Contact forces on a line: energy bounds for AAB, AAAB, AAAAB and AAAAAB with masses 1 : 6

Particles on a continuous line, at zero total momentum, have H = Σpᵢ²/2mᵢ − Σgᵢⱼ δ(xᵢ − xⱼ), with ħ = 1, masses m_A = 1 and m_B = 6, and couplings g_AA = 0 and g_AB = 1. Like particles are bosons. Bound the bottom E of the spectrum of AAB, AAAB, AAAAB and AAAAAB, and test its stability.

Bounds given as decimals are rounded outwards (lower ones down, upper ones up), and decimal values of ε down. Percentages come from the printed numbers.

Pairs. If the kinetic energy is shared out as Σaᵢⱼpᵢⱼ², with pᵢⱼ conjugate to xᵢ − xⱼ, each attractive pair contributes at least −g²/4a. With μ the reduced mass, the naive a = 1/[2μ(N − 1)], for N particles, drops the pairs' overall motion, and Hall and Post's a = (mᵢ + mⱼ)/(2μΣm) does not. Their optimized version also mixes spectators' momenta into each pᵢⱼ (particles are numbered alphabetically). Percentages are gaps to the best upper bound, relative to its size.
For AAB, the attractive pairs AB get a = 7/24 and E ≥ 2 × (−6/7) = −12/7 (100%), or a = 49/96 and E ≥ 2 × (−24/49) = −48/49 (14%). With p₁₃ = (p₁ − p₃)/2 − (161/376)p₂, the shares can be a = 0.58032, rounded down, and E ≥ −0.8616 (0.28%).
For AAAB, the attractive pairs AB get a = 7/36 and E ≥ 3 × (−9/7) = −27/7 (199%), or a = 49/108 and E ≥ 3 × (−27/49) = −81/49 (28%). With p₁₄ = (p₁ − p₄)/2 − (37/86)(p₂ + p₃), the shares can be a = 0.5775, rounded down, and E ≥ −1.299 (0.64%).
For AAAAB, the attractive pairs AB get a = 7/48 and E ≥ 4 × (−12/7) = −48/7 (298%), or a = 49/120 and E ≥ 4 × (−30/49) = −120/49 (42%). With p₁₅ = (p₁ − p₅)/2 − (35/81)(p₂ + p₃ + p₄), the shares can be a = 0.5751, rounded down, and E ≥ −1.739 (0.93%).
For AAAAAB, the attractive pairs AB get a = 7/60 and E ≥ 5 × (−15/7) = −75/7 (397%), or a = 49/132 and E ≥ 5 × (−33/49) = −165/49 (56%). With p₁₆ = (p₁ − p₆)/2 − (59/136)(p₂ + p₃ + p₄ + p₅), the shares can be a = 0.5731, rounded down, and E ≥ −2.182 (1.2%).

Orderings. Cut space into the orderings of the particles, and split each contact's g into shares y and y′ for the two orderings that meet there. In one ordering, give the particles numbers u that step up by y from left to right. Completing the squares |∂ᵢΨ + 2mᵢuᵢΨ|², with Σmu shifted to 0, absorbs those shares and leaves the energy ε = −2[Σmu² − (Σmu)²/Σm], so E ≥ min ε. One choice is y = g/2. Another is Barta's, 2mᵢuᵢ = −∂ᵢ ln ψ for ψ = exp(−Σκᵢⱼ|xᵢ − xⱼ|) with κ = μg, and then ε is ψ's local energy. Mirror images are counted together.
For AAB, κ = 0 (AA) and 6/7 (AB).
ordering | ε for y = g/2 | 2mu from ψ | its ε
AAB | −3/4 | −6/7, −6/7, 12/7 | −48/49
ABA | −1 | −6/7, 0, 6/7 | −36/49
Halving is limited by ABA, where u = (0, 1/2, 1) and E ≥ −2[5/2 − 4²/8] = −1 (16%). Barta's choice is limited by AAB, and gives E ≥ −48/49 (14%).
For AAAB, κ = 0 (AA) and 6/7 (AB).
ordering | ε for y = g/2 | 2mu from ψ | its ε
AAAB | −1 | −6/7, −6/7, −6/7, 18/7 | −81/49
AABA | −13/9 | −6/7, −6/7, 6/7, 6/7 | −57/49
Halving is limited by AABA, where u = (0, 0, 1/2, 1) and E ≥ −2[5/2 − 4²/9] = −13/9 (12%). Barta's choice is limited by AAAB, and gives E ≥ −81/49 (28%).
For AAAAB, κ = 0 (AA) and 6/7 (AB).
ordering | ε for y = g/2 | 2mu from ψ | its ε
AAAAB | −6/5 | −6/7, −6/7, −6/7, −6/7, 24/7 | −120/49
AAABA | −9/5 | −6/7, −6/7, −6/7, 12/7, 6/7 | −12/7
AABAA | −2 | −6/7, −6/7, 0, 6/7, 6/7 | −72/49
Halving is limited by AABAA, where u = (0, 0, 1/2, 1, 1) and E ≥ −2[7/2 − 5²/10] = −2 (16%). Barta's choice is limited by AAAAB, and gives E ≥ −120/49 (42%).
For AAAAAB, κ = 0 (AA) and 6/7 (AB).
ordering | ε for y = g/2 | 2mu from ψ | its ε
AAAAAB | −15/11 | −6/7, −6/7, −6/7, −6/7, −6/7, 30/7 | −165/49
AAAABA | −23/11 | −6/7, −6/7, −6/7, −6/7, 18/7, 6/7 | −117/49
AAABAA | −27/11 | −6/7, −6/7, −6/7, 6/7, 6/7, 6/7 | −93/49
Halving is limited by AAABAA, where u = (0, 0, 0, 1/2, 1, 1) and E ≥ −2[7/2 − 5²/11] = −27/11 (14%). Barta's choice is limited by AAAAAB, and gives E ≥ −165/49 (56%).

Best shares. Maximizing min ε, with y + y′ ≥ g at each contact, is a convex problem, whose solution is rounded here. The last column compares its multipliers with the orderings' probabilities in the best one-term trial state, each rounded so that they add up to 1. For AAB:
ordering | y | ε | probability
AAB | 0, 0.536 | −0.8619 | 0.536 / 0.509
ABA | 0.464, 0.464 | −0.8612 | 0.464 / 0.491
So E ≥ −0.8619, and with six decimals in y, E ≥ −0.8616 (0.28%, 0.04 s).
For AAAB:
ordering | y | ε | probability
AAAB | 0, 0, 0.57 | −1.300 | 0.302 / 0.265
AABA | 0, 0.5, 0.43 | −1.298 | 0.698 / 0.735
So E ≥ −1.300, and with six decimals in y, E ≥ −1.2983 (0.59%, 0.01 s).
For AAAAB:
ordering | y | ε | probability
AAAAB | 0, 0, 0, 0.602 | −1.740 | 0.177 / 0.144
AAABA | 0, 0, 0.534, 0.398 | −1.738 | 0.494 / 0.505
AABAA | 0, 0.466, 0.466, 0 | −1.738 | 0.329 / 0.351
So E ≥ −1.740, and with six decimals in y, E ≥ −1.738 (0.87%, 0.02 s).
For AAAAAB:
ordering | y | ε | probability
AAAAAB | 0, 0, 0, 0, 0.632 | −2.179 | 0.107 / 0.077
AAAABA | 0, 0, 0, 0.566, 0.368 | −2.181 | 0.343 / 0.326
AAABAA | 0, 0, 0.5, 0.434, 0 | −2.181 | 0.550 / 0.597
So E ≥ −2.181 (1.1%, 0.02 s).

Upper bounds. The state exp(−Σ c × gap between neighbours) is continuous if each rate c depends only on the two groups that the gap separates, and an ordering then has weight Π1/c, as does its mirror image.
For AAB, ψ has c = 6/7 (A|AB) and 12/7 (B|AA), and the weighted mean of its ε gives E ≤ −6/7. Rates (0.88, 1.7) give −0.8585, and a sum of six such terms gives −0.8592 (0.09 s).
For AAAB, ψ has c = 6/7 (A|AAB), 18/7 (B|AAA) and 12/7 (AA|AB), and the weighted mean of its ε gives E ≤ −9/7. Rates (0.9, 2.5, 1.7) give −1.2889, and a sum of six such terms gives −1.2907 (0.8 s).
For AAAAB, ψ has c = 6/7 (A|AAAB), 24/7 (B|AAAA), 12/7 (AA|AAB) and 18/7 (AB|AAA), and the weighted mean of its ε gives E ≤ −12/7. Rates (0.91, 3.2, 1.8, 2.5) give −1.719, and a sum of six such terms gives −1.723 (2.1 s).
For AAAAAB, ψ has c = 6/7 (A|AAAAB), 30/7 (B|AAAAA), 12/7 (AA|AAAB), 24/7 (AB|AAAA) and 18/7 (AAA|AAB), and the weighted mean of its ε gives E ≤ −15/7. Rates (0.92, 3.9, 1.8, 3.3, 2.6) give −2.155, and a sum of six such terms gives −2.157 (2.2 s).

Result. The same method bounds the fragments, whose energies are the break-up thresholds. For AAB, −0.8616 ≤ E ≤ −0.8592. The thresholds obey E(AB) ≥ −3/7 and E(AA) ≥ 0, so AAB is stable by at least 0.43. For AAAB, −1.2983 ≤ E ≤ −1.2907. The thresholds obey E(AAB) ≥ −0.8616, E(AB) + E(AA) ≥ −0.4286 and E(AAA) ≥ 0, so AAAB is stable by at least 0.42. For AAAAB, −1.738 ≤ E ≤ −1.723. The thresholds obey E(AAAB) ≥ −1.299, E(AAB) + E(AA) ≥ −0.862, E(AAA) + E(AB) ≥ −0.429 and E(AAAA) ≥ 0, so AAAAB is stable by at least 0.42. For AAAAAB, −2.181 ≤ E ≤ −2.157. The thresholds obey E(AAAAB) ≥ −1.738, E(AAAB) + E(AA) ≥ −1.299, E(AAB) + E(AAA) ≥ −0.862 and E(AAAA) + E(AB) ≥ −0.429, and the rest are no lower than the last, so AAAAAB is stable by at least 0.41.